Bottom of the lowest band, from local energies, in a triclinic lattice with space group P1

A particle in the infinite continuum has H = −∇² + V, where

V = −C₁ + 0.8 C₂ + 0.5 C₃ − 0.8 C₄
C₁ = cos x
C₂ = cos y
C₃ = sin z
C₄ = sin(x − y)

The coordinates are the phases bᵢ·r of the cell's reciprocal basis, so ∇² = ∂x² + 0.5∂x∂y + 0.25∂x∂z + 1.25∂y² + 0.75∂y∂z + 1.5∂z², with energies in units of ħ²b₁²/2m. Reciprocal vectors G = (h, j, l) have integer entries, and |G|² = h² + 0.5hj + 0.25hl + 1.25j² + 0.75jl + 1.5l². Bound the least energy E₀, which is measured from V's mean.

Bounds are rounded outwards (lower ones down, upper ones up). Percentages come from the printed numbers.

Term by term V ≥ −(1×1 + 0.8×1 + 0.5×1 + 0.8×1) = −3.1, and subdividing the cell proves V ≥ v = −2.76. To improve on E₀ ≥ −2.76, write H = (∇ + ∇S)†·(∇ + ∇S) + ε, with S real and periodic. Here ε = V + ∇²S − |∇S|² is the local energy of exp(−S). The first term is nonnegative and annihilates exp(−S), so min ε ≤ E₀ ≤ max ε (Barta).

Build S from C₁, C₂, C₃ and C₄. Each symmetrized wave C below has −∇²C = tC, so its coefficient in ∇Cᵢ·∇Cⱼ is that in CᵢCⱼ times (tᵢ + tⱼ − t)/2.

wave | t | size at most
C₁ | 1 | 1
C₂ | 1.25 | 1
C₃ | 1.5 | 1
C₄ | 1.75 | 1
C₅ = sin x | 1 | 1
C₆ = sin y | 1.25 | 1
C₇ = cos(x − y) | 1.75 | 1
C₈ = sin(y − z) | 2 | 1
C₉ = sin(x − z) | 2.25 | 1
C₁₀ = cos(x + y) | 2.75 | 1
C₁₁ = sin(x + z) | 2.75 | 1
C₁₂ = cos(x − y + z) | 2.75 | 1
C₁₃ = sin(y + z) | 3.5 | 1
C₁₄ = cos(x − y − z) | 3.75 | 1
C₁₅ = cos 2x | 4 | 1
C₁₆ = sin(2x − y) | 4.25 | 1
C₁₇ = sin(x − 2y) | 5 | 1
C₁₈ = cos 2y | 5 | 1
C₁₉ = cos 2z | 6 | 1
C₂₀ = cos(2x − 2y) | 7 | 1

C₁² = 1/2 + (1/2) C₁₅, so |∇C₁|² = 1/2 − (1/2) C₁₅
C₁C₂ = (1/2) C₇ + (1/2) C₁₀, so ∇C₁·∇C₂ = (1/8) C₇ − (1/8) C₁₀
C₁C₃ = −(1/2) C₉ + (1/2) C₁₁, so ∇C₁·∇C₃ = −(1/16) C₉ − (1/16) C₁₁
C₁C₄ = −(1/2) C₆ + (1/2) C₁₆, so ∇C₁·∇C₄ = −(3/8) C₆ − (3/8) C₁₆
C₂² = 1/2 + (1/2) C₁₈, so |∇C₂|² = 5/8 − (5/8) C₁₈
C₂C₃ = −(1/2) C₈ + (1/2) C₁₃, so ∇C₂·∇C₃ = −(3/16) C₈ − (3/16) C₁₃
C₂C₄ = (1/2) C₅ + (1/2) C₁₇, so ∇C₂·∇C₄ = (1/2) C₅ − (1/2) C₁₇
C₃² = 1/2 − (1/2) C₁₉, so |∇C₃|² = 3/4 + (3/4) C₁₉
C₃C₄ = −(1/2) C₁₂ + (1/2) C₁₄, so ∇C₃·∇C₄ = −(1/8) C₁₂ − (1/8) C₁₄
C₄² = 1/2 − (1/2) C₂₀, so |∇C₄|² = 7/8 + (7/8) C₂₀

For S = s₁C₁ + s₂C₂ + s₃C₃ + s₄C₄, ε has mean −0.5 s₁² − 0.625 s₂² − 0.75 s₃² − 0.875 s₄², and its terms include C₁ times −1 − s₁, C₂ times 0.8 − 1.25 s₂, C₃ times 0.5 − 1.5 s₃ and C₄ times −0.8 − 1.75 s₄.

The coefficients −1, 0.64, 1/3 and −16/35 would make ∇²S cancel V. Tuned for a term-by-term estimate, S = −0.21 C₁ + 0.13 C₂ + 0.33 C₃ − 0.29 C₄ gives
ε = −0.187875 − 0.79 C₁ + 0.6375 C₂ + 0.005 C₃ − 0.2925 C₄ + 0.0377 C₅ + 0.045675 C₆ + 0.006825 C₇ + 0.0160875 C₈ − 0.0086625 C₉ − 0.006825 C₁₀ − 0.0086625 C₁₁ − 0.023925 C₁₂ + 0.0160875 C₁₃ − 0.023925 C₁₄ + 0.02205 C₁₅ + 0.045675 C₁₆ − 0.0377 C₁₇ + 0.0105625 C₁₈ − 0.081675 C₁₉ − 0.0735875 C₂₀.
The waves add up to at most 2.1907 in size, so E₀ ≥ −2.379.

Tuned for the true minimum, S = −0.47 C₁ + 0.3 C₂ + 0.25 C₃ − 0.3 C₄ gives
ε = −0.292325 − 0.53 C₁ + 0.425 C₂ + 0.125 C₃ − 0.275 C₄ + 0.09 C₅ + 0.10575 C₆ + 0.03525 C₇ + 0.028125 C₈ − 0.0146875 C₉ − 0.03525 C₁₀ − 0.0146875 C₁₁ − 0.01875 C₁₂ + 0.028125 C₁₃ − 0.01875 C₁₄ + 0.11045 C₁₅ + 0.10575 C₁₆ − 0.09 C₁₇ + 0.05625 C₁₈ − 0.046875 C₁₉ − 0.07875 C₂₀.
At (0, π, π), ε ≈ −1.244, and subdivision proves −1.299 ≤ ε ≤ 1.20 everywhere.

Since min ε is concave in S, it can be maximized numerically, and then proved by subdivision. The listed waves join S in order of their terms' sizes in the last ε above. The shortfall is measured from the upper end of −0.8664 ≤ E₀ ≤ −0.8663, which Ritz's method and a Schur complement give in 465 fully symmetric functions (the ground state is positive, so it has that symmetry).

waves in S | rounded coefficients of C₁, C₂, C₃, C₄ | E₀ ≥ | relative shortfall | time
C₁, C₂, C₃ and C₄ | −0.47, 0.30, 0.25, −0.30 | −1.299 | 50% | 73 ms
+ C₆, C₁₅ | −0.66, 0.37, 0.24, −0.26 | −1.198 | 38% | 0.1 s
+ C₅, C₁₆, C₁₇ | −0.66, 0.41, 0.25, −0.32 | −1.164 | 34% | 0.1 s
+ C₇, C₁₀, C₁₈, C₁₉, C₂₀ | −0.63, 0.42, 0.30, −0.35 | −1.025 | 18% | 0.2 s
+ C₈, C₉, C₁₁, C₁₂, C₁₃, C₁₄ | −0.64, 0.45, 0.31, −0.34 | −0.986 | 14% | 0.5 s
+ 20 more from the previous row's ε | −0.67, 0.45, 0.31, −0.40 | −0.942 | 8.7% | 2.2 s

Add one wave to C₁, C₂, C₃ and C₄ and optimize again, for six of the 16 others. C₅ with a rounded coefficient of 0.033 gives E₀ ≥ −1.270 (removing 6.7% of the shortfall), C₆ with 0.025 gives −1.288 (2.5%), C₁₅ with 0.042 gives −1.229 (16%), C₁₆ with 0.011 gives −1.287 (2.8%), C₁₇ with −0.011 gives −1.269 (6.9%) and C₂₀ with −0.015 gives −1.268 (7.2%).

Second-order perturbation theory gives −1²×(1/2)/1 − 0.8²×(1/2)/1.25 − 0.5²×(1/2)/1.5 − 0.8²×(1/2)/1.75 ≈ −1.022, which is provably too low, by about 18% of |E₀|.